Building Bazley's bound for ¹Σ⁺, ³Σ⁺ and ³Π in LiH₂³⁺ (line with spacings R and 2R, R = 1.25 bohr)

Two electrons move in the continuum around fixed nuclei: H(1), Li and H(2) lie on a line in that order, with spacings R and 2R, where R = 1.25. In atomic units Ĥ = h₁ + h₂ + 1/r₁₂, with h = −∇²/2 − 1/r_H(1) − 3/r_Li − 1/r_H(2). Energies omit the nuclear repulsion, 3/1.25 + 3/2.5 + 1/3.75 ≈ 3.867. The point group is C∞v, of whose rotations about the z axis only multiples of 45° are used to sort the states. In each of the sectors ¹Σ⁺ (totally symmetric), ³Σ⁺ and ³Π (transforming like x), the levels are E₀ ≤ E₁ ≤ …, with each multiplet counted once. Which configurations carry the lower bound on E₀?

Bounds are rounded outwards (lower ones down, upper ones up). Gaps and percentages come from the printed numbers.

The states of h below −0.62 are counted by the eigenvalues above 1 of its Birman–Schwinger kernel. Expanding that in 1950 Sturmians, with a bound on the rest, shows that eigenvalue number 31 is at most 0.953, so there are only 30: 10×σ + 6×π + 3×δ + φ. Gaussian orbitals |i⟩ approximate those, and 6×σ + 3×π + δ more, marked °, allow for correlation. Bounds on their residuals prove h ≥ Σ eᵢ|i⟩⟨i| − 0.62(1 − P), where P projects on all 44. These are the main ones used below, with their radius about the centre of charge, their mean inverse distance from each kind of centre (which shows where they sit) and their e:

orbital | √⟨r²⟩ | ⟨1/r_H(1)⟩ | ⟨1/r_Li⟩ | ⟨1/r_H(2)⟩ | e
1σ | 0.642 | 0.82 | 2.99 | 0.40 | −5.709
2σ | 1.64 | 1.38 | 0.92 | 0.33 | −2.576
3σ | 1.93 | 0.44 | 0.74 | 0.77 | −2.153
1π | 1.60 | 0.63 | 0.85 | 0.36 | −2.077
4σ | 2.4 | 0.43 | 0.56 | 0.82 | −1.572
2π | 2.6 | 0.44 | 0.46 | 0.43 | −1.269
5σ | 2.9 | 0.51 | 0.51 | 0.36 | −1.212
6σ | 3.6 | 0.47 | 0.46 | 0.29 | −1.115
3π | 3.4 | 0.37 | 0.44 | 0.27 | −1.079
10σ | 6.0 | 0.27 | 0.27 | 0.18 | −0.656
6π | 5.9 | 0.23 | 0.27 | 0.18 | −0.648
12σ° | 3.6 | 0.44 | 0.60 | 0.42 | −0.271
7π° | 3.2 | 0.72 | 0.60 | 0.30 | −0.237
14σ° | 3.0 | 1.00 | 1.06 | 0.31 | −0.053
9π° | 1.5 | 0.76 | 1.76 | 0.40 | 0.622
16σ° | 1.1 | 0.92 | 4.09 | 0.42 | 3.181

Without repulsion a configuration has its bare energy, the sum of its e. A state with an electron outside P is only known to lie above −5.709 − 0.62 = −6.329, a ceiling on every bound from these orbitals. Bazley's projection restores part of the repulsion: by Cauchy–Schwarz, 1/r₁₂ is at least the operator that is (Q r₁₂ Q)⁻¹ on a set Q of configurations and 0 elsewhere, so that replacement lowers every level. A bound is set either by an eigenvalue of the matrix inside Q or by something left outside. Q starts from the lowest configuration. Each later step adds the lowest one outside if that holds the bound down, and otherwise the one that gains most at that step. The first few give a certificate: with their bare energies D on a diagonal and a rounded matrix M ≥ Q r₁₂ Q, completing squares in D + M⁻¹ − x leaves as many negative ones as there are eigenvalues below x. That is done with the exact M⁻¹ and shown rounded, without terms under 0.0005, and rounding M and x can leave it a little below the table's row for the same configurations. The conclusions use each table's last row, and not these short certificates.

¹Σ⁺ has 16·17/2 (σ⊗σ) + 9·10/2 (π⊗π) + 4·5/2 (δ⊗δ) + 1·2/2 (φ⊗φ) = 192 configurations. From above, 256 correlated Gaussians give −9.7007, which leaves 1.7173 to recover from bare (1σ)².

added to Q | its bare energy | bound set by | E₀ ≥ | recovered
(1σ)² | −5.709 − 5.709 = −11.418 | Q's matrix | −10.050 | 79.7%
1σ 3σ | −5.709 − 2.153 = −7.862 | Q's matrix | −10.023 | 81.2%
1σ 16σ° | −5.709 + 3.181 = −2.528 | Q's matrix | −10.001 | 82.5%
1σ 2σ | −5.709 − 2.576 = −8.285 | Q's matrix | −9.986 | 83.4%
1σ 6σ | −5.709 − 1.115 = −6.824 | Q's matrix | −9.974 | 84.1%
1σ 4σ | −5.709 − 1.572 = −7.281 | Q's matrix | −9.962 | 84.8%
1σ 12σ° | −5.709 − 0.271 = −5.980 | Q's matrix | −9.947 | 85.7%
all 192 |  | Q's matrix | −9.813 | 93.5%

For the first three, with x = −10.004:

rows of M | rows of M⁻¹, to four decimals | diagonal of D + M⁻¹ − x
0.732  −0.187  −0.102 | 1.4258  0.1423  0.1676 | 0.0118
−0.187  1.990  −0.099 | 0.1423  0.5193  0.0693 | 2.6613
−0.102  −0.099  0.952 | 0.1676  0.0693  1.0756 | 8.5516

The quadratic form is about 8.552(v₃ + 0.020v₁ + 0.008v₂)² + 2.661(v₂ + 0.053v₁)² + 0.0011v₁². Outside Q nothing is below 1σ 2σ at −8.285, so E₀ ≥ −10.004, against the table's −10.001.

³Σ⁺ has 16·15/2 (σ⊗σ) + 9·8/2 (π⊗π) + 4·3/2 (δ⊗δ) = 162 configurations. From above, 256 correlated Gaussians give −7.5580, which leaves 0.7270 to recover from bare 1σ 2σ.

added to Q | its bare energy | bound set by | E₀ ≥ | recovered
1σ 2σ | −5.709 − 2.576 = −8.285 | 1σ 3σ | −7.862 | 58.2%
1σ 3σ | −5.709 − 2.153 = −7.862 | Q's matrix | −7.632 | 89.8%
1σ 5σ | −5.709 − 1.212 = −6.921 | Q's matrix | −7.624 | 90.9%
2σ 3σ | −2.576 − 2.153 = −4.729 | Q's matrix | −7.619 | 91.6%
1σ 6σ | −5.709 − 1.115 = −6.824 | Q's matrix | −7.615 | 92.2%
1σ 14σ° | −5.709 − 0.053 = −5.762 | Q's matrix | −7.609 | 93.0%
1σ 10σ | −5.709 − 0.656 = −6.365 | Q's matrix | −7.605 | 93.5%
all 162 |  | Q's matrix | −7.568 | 98.6%

For the first three, with x = −7.625:

rows of M | rows of M⁻¹, to four decimals | diagonal of D + M⁻¹ − x
1.531  −0.028  0.269 | 0.6647  −0.0003  −0.0658 | 0.0047
−0.028  2.022  −0.292 | −0.0003  0.5024  0.0540 | 0.2654
0.269  −0.292  2.717 | −0.0658  0.0540  0.3804 | 1.0844

The quadratic form is about 1.084(v₃ − 0.061v₁ + 0.050v₂)² + 0.263(v₂ + 0.011v₁)² + 0.0007v₁². Outside Q nothing is below 1σ 4σ at −7.281, so E₀ ≥ −7.625, against the table's −7.624.

³Π has 16·9 (σ⊗π) + 9·4 (π⊗δ) + 4·1 (δ⊗φ) = 184 configurations. From above, 256 correlated Gaussians give −7.0883, which leaves 0.6977 to recover from bare 1σ 1π.

added to Q | its bare energy | bound set by | E₀ ≥ | recovered
1σ 1π | −5.709 − 2.077 = −7.786 | Q's matrix | −7.157 | 90.2%
1σ 3π | −5.709 − 1.079 = −6.788 | Q's matrix | −7.143 | 92.2%
1σ 7π° | −5.709 − 0.237 = −5.946 | Q's matrix | −7.139 | 92.7%
1σ 6π | −5.709 − 0.648 = −6.357 | Q's matrix | −7.134 | 93.4%
1σ 9π° | −5.709 + 0.622 = −5.087 | Q's matrix | −7.129 | 94.2%
3σ 1π | −2.153 − 2.077 = −4.230 | Q's matrix | −7.126 | 94.6%
1π 4σ | −2.077 − 1.572 = −3.649 | Q's matrix | −7.124 | 94.9%
all 184 |  | Q's matrix | −7.097 | 98.8%

For the first three, with x = −7.14:

rows of M | rows of M⁻¹, to four decimals | diagonal of D + M⁻¹ − x
1.589  −0.454  −0.152 | 0.6628  0.1000  0.0513 | 0.0168
−0.454  3.185  −0.343 | 0.1000  0.3335  0.0492 | 0.6855
−0.152  −0.343  2.634 | 0.0513  0.0492  0.3890 | 1.5830

The quadratic form is about 1.583(v₃ + 0.032v₁ + 0.031v₂)² + 0.684(v₂ + 0.144v₁)² + 0.0010v₁². Outside Q nothing is below 1σ 2π at −6.978, so E₀ ≥ −7.14, against the table's −7.139.

Taking out of the full Q every configuration with an orbital of one symmetry lowers the bounds by:

orbitals | ¹Σ⁺ | ³Σ⁺ | ³Π
σ | 1.605 (to bare (1σ)²) | 0.717 (to bare 1σ 2σ) | 0.689 (to bare 1σ 1π)
π | 0.045 | 0.007 | 0.689 (to bare 1σ 1π)
δ | 0.001 | under 0.001 | 0.007
φ | under 0.001 | unused | under 0.001

The full bounds took 21 s. In the vector that attains each (uncertified), the slack comes from the projected repulsion and from replacing h by e. Those two parts reach from the unrounded bound up to that vector's own true energy, and so need not add up to the gap to the Gaussians' upper bound. That gap is also given relative to the ionization energy (the ion's ground energy, from a separate trial function, less this level's upper bound: −5.708 + 9.700 = 3.992 for ¹Σ⁺, −5.708 + 7.558 = 1.850 for ³Σ⁺, −5.708 + 7.088 = 1.380 for ³Π).

sector | leading weights | true − projected repulsion | ⟨h₁ + h₂⟩ − bare | gap
¹Σ⁺ | (1σ)² 0.978, 1σ 3σ 0.0087, 1σ 2σ 0.0047 | 1.6291 − 1.5109 = 0.1182 | 0.0076 | 0.1123 (2.8%)
³Σ⁺ | 1σ 2σ 0.975, 1σ 5σ 0.0078, 1σ 4σ 0.0068 | 0.6876 − 0.6810 = 0.0066 | 0.0059 | 0.0100 (0.54%)
³Π | 1σ 1π 0.953, 1σ 3π 0.037, 1σ 2π 0.0025 | 0.6408 − 0.6350 = 0.0058 | 0.0046 | 0.0087 (0.63%)